Rydberg blockade on a 9-site patch of the square lattice, at detuning Δ = 1

9 atoms sit on a square grid of spacing 1 (dots are empty):
  1  2  3  4  5  6  7
  .  .  8  .  9  .  .
A radius of 1.6 blockades 12 pairs: 1–2, 2–3, 2–8, 3–4, 3–8, 4–5, 4–8, 4–9, 5–6, 5–9, 6–7, 6–9. No such pair may be doubly excited. In units of half the Rabi frequency, H = −Σ σˣᵢ − Δk on the allowed configurations, where k counts excited atoms and Δ = 1. Bound the lowest energy E₀.

Bounds, including those on Hψ/ψ, ⟨k⟩ and the cliques' levels, are rounded outwards (lower ones down, upper ones up). Widths come from the printed bounds.

Keeping the blockade only inside the cliques {1,2}, {3,4,8}, {5,6,9}, {7} enlarges the space, which can only lower the energy. Each clique is then a superatom whose drive grows as √size, with lowest level −(1 + √(1 + 4×3))/2 > −2.303, −(1 + √(1 + 4×2))/2 = −2 and −(1 + √(1 + 4×1))/2 > −1.619, so E₀ ≥ −2×2.303 − 2 − 1.619 = −8.225.

Off-diagonal elements are ≤ 0, so E₀ ≥ min Hψ/ψ for any ψ > 0 (Barta). The N(k) configurations with k excitations leave at most F(k) atoms free to be excited. Take ψ = 0.87ᵏ. Then Hψ/ψ (last column) is lowest for an excited set that leaves the most free:
k | N | such a set | its free atoms | F | −k/0.87 − k − 0.87F ≥
0 | 1 | {} | {1…9} | 9 | −7.83
1 | 9 | {1} | {3…9} | 7 | −8.24
2 | 24 | {1,7} | {3,4,5,8,9} | 5 | −8.65
3 | 20 | {1,3,7} | {5,9} | 2 | −8.19
4 | 4 | {1,3,5,7} | {} | 0 | −8.6
So this ψ gives E₀ ≥ −8.65. From above, ψ = 1ᵏ weights the rows by N×1ᵏ ≈ 1, 9, 24, 20, 4. The unrounded weights give ⟨k⟩ ≥ 2.293, so E₀ ≤ −(1 + 2/1)⟨k⟩ ≤ −6.87.

Now let ψ be any function of k. Barta gives E₀ ≥ −8.41 if every ratio r(k) = ψ(k+1)/ψ(k) has F(k)r(k) ≤ 8.41 − k − k/r(k−1). Rounding each down:
  r(0) = 8.41/9 → 0.934
  r(1) = (8.41 − 1 − 1/0.934)/7 → 0.905
  r(2) = (8.41 − 2 − 2/0.905)/5 → 0.84
  r(3) = (8.41 − 3 − 3/0.84)/2 → 0.919
and finally 8.41 − 4 − 4/0.919 ≈ 0.057 ≥ 0. This is a tridiagonal eigenproblem with squared off-diagonals (k+1)F(k) = 9, 14, 15, 8. Rayleigh's upper bound replaces F(k) by its mean (k+1)N(k+1)/N(k), giving 9, 2²×24/9 ≈ 10.7, 3²×20/24 ≈ 7.50, 4²×4/20 ≈ 3.20.

Or each excited atom brings its own factor:
atoms | neighbours | factor | true occupation ≈
1, 7 | 1: {2} | 1.25 | 0.68
2, 6 | 2: {1,3,8} | 0.62 | 0.02
3, 5, 8, 9 | 3: {2,4,8} | 0.88 | 0.30
4 | 4: {3,5,8,9} | 0.62 | 0.02
Of the 58 configurations, none is worse than the first of these three:
  none excited, all free: −2×1.25 − 3×0.62 − 4×0.88 ≥ −7.880
  {1,3,5,7} excited, none free: −4 − 2/1.25 − 2/0.88 ≥ −7.873
  {2,4,6} excited, none free: −3 − 3/0.62 ≥ −7.839
So E₀ ≥ −7.880, against −8.65 with one factor.

Barta's and Rayleigh's bounds, each optimized separately, with parameters counted after symmetry and widths relative to the 3.3676 that driving provably gains below −4:
  ψ(k), from the two tridiagonal eigenvalues (4 parameters): [−8.4001, −6.9355], 43%
  a factor per excited atom (4 parameters): [−7.8708, −7.3609], 15%
  × a function of k (7 parameters): [−7.6029, −7.3633], 7.1%
  × a factor per free atom (10 parameters): [−7.3886, −7.3672], 0.64%
  eigenvector (all 58 configurations): [−7.3677, −7.3676]

Eigenvectors also give E₀ ≥ −6.7394 at Δ = 0.75 and −8.047 at 1.25. By concavity in Δ, the ground state's ⟨k⟩ lies between 4(7.3676 − 6.7394) = 2.5128 and 4(8.047 − 7.3676) = 2.7176.